The Neumann gap of a polyomino of 16 squares

· A · B · ·
· C D E F G
· · H · · I
J K L M · ·
N · · · · ·
O P · · · ·

With ∂ψ/∂n = 0 on the boundary of these 16 unit squares, the continuum −∇² has λ₁ = 0. Bound λ₂. Where is its eigenfunction steepest?

Bounds are rounded outwards (lower ones down, upper ones up). Widths come from the printed bounds.

Let m be the mean of ψ on a square. Over adjacent pairs, Σ(m − m′)² ≤ ∫|∇ψ|², and the variance within the squares is at most ∫|∇ψ|²/π². Adding the variances between and within them gives 1/λ₂ ≤ 1/a + 1/π², where a is the gap of the squares' graph Laplacian.

The graph is a tree. Join every pair of squares by its path. By Cauchy–Schwarz, 16/a is at most the largest total length of the paths through one link.

link | smaller side | sizes | each side's summed distances to it | total length
DH | ABCDEFGI | 8, 8 | 15, 23 | 8×8 + 8×15 + 8×23 = 368
HL | JKLMNOP | 7, 9 | 16, 23 | 7×9 + 9×16 + 7×23 = 368
KL | JKNOP | 5, 11 | 10, 33 | 5×11 + 11×10 + 5×33 = 330
DE | BEFGI | 5, 11 | 7, 34 | 5×11 + 11×7 + 5×34 = 302
JK | JNOP | 4, 12 | 6, 44 | 4×12 + 12×6 + 4×44 = 296
JN | NOP | 3, 13 | 3, 56 | 3×13 + 13×3 + 3×56 = 246
EF | FGI | 3, 13 | 3, 46 | 3×13 + 13×3 + 3×46 = 216
NO | OP | 2, 14 | 1, 69 | 2×14 + 14×1 + 2×69 = 180
FG | GI | 2, 14 | 1, 59 | 2×14 + 14×1 + 2×59 = 160
CD | AC | 2, 14 | 1, 43 | 2×14 + 14×1 + 2×43 = 128
OP | P | 1, 15 | 0, 83 | 15 + 83 = 98
GI | I | 1, 15 | 0, 73 | 15 + 73 = 88
AC | A | 1, 15 | 0, 57 | 15 + 57 = 72
BE | B | 1, 15 | 0, 51 | 15 + 51 = 66
LM | M | 1, 15 | 0, 47 | 15 + 47 = 62

So a ≥ 1/23 and λ₂ ≥ 0.0432. The Laplacian has the diagonal (1, 1, 2, 3, 3, 2, 2, 2, 1, 2, 2, 3, 1, 2, 2, 1). With 0.061 taken off it, the pivots are 0.939, 0.939, 0.874, 1.79, 1.32, 1.18, 1.09, 0.877, −0.101, 1.94, 1.42, 2.49, 0.538, 1.14, 1.07, 0.00024. Only I's is negative, so a > 0.061 and λ₂ ≥ 0.0606. From above, try a bilinear ψ with these corner values:

  ·  −7  −7 −13 −12   ·   ·
  ·  −7  −7 −10 −13 −17 −19
  ·  −7  −5  −6 −14 −18 −19
 16  13   5   2   3 −19 −19
 18  15   8   4   3   ·   ·
 21  22  24   ·   ·   ·   ·
 23  23  24   ·   ·   ·   ·

Summed from A to P, ∫|∇ψ|² = (0 + 28 + 16 + 82 + 220 + 102 + 16 + 514 + 4 + 78 + 376 + 112 + 10 + 172 + 16 + 16)/6 = 881/3, ∫ψ² = (1764 + 5194 + 1528 + 1804 + 4264 + 8700 + 11998 + 292 + 12658 + 8688 + 3970 + 868 + 328 + 13078 + 17830 + 19468)/36 = 28108/9 and ∫ψ = 5/4. Without its mean, ψ gives λ₂ ≤ 0.0941. On triangles of diameter h, Crouzeix–Raviart elements with Liu's correction, and conforming linear ones, give these lower and upper bounds:

h | edges | lower | upper | width/upper | time
1 | 113 | 0.0700 | 0.0945 | 26% | 10 ms
1/2 | 418 | 0.0757 | 0.0855 | 11% | 20 ms
1/4 | 1604 | 0.0783 | 0.0822 | 4.7% | 40 ms
1/8 | 6280 | 0.0794 | 0.0810 | 2.0% | 0.3 s (also bounding λ₃ to λ₆)

As the last mesh also gives λ₃ ≥ 0.229, the level is simple. An accurate trial state spends these percentages of its kinetic energy in each square, uncertified:

 · <1  ·  1  ·  ·
 ·  1  8  9  5  1
 ·  · 26  ·  · <1
 7 20 10 <1  ·  ·
 9  ·  ·  ·  ·  ·
 2  1  ·  ·  ·  ·

H, K and L take 56% of it, on 19% of the area.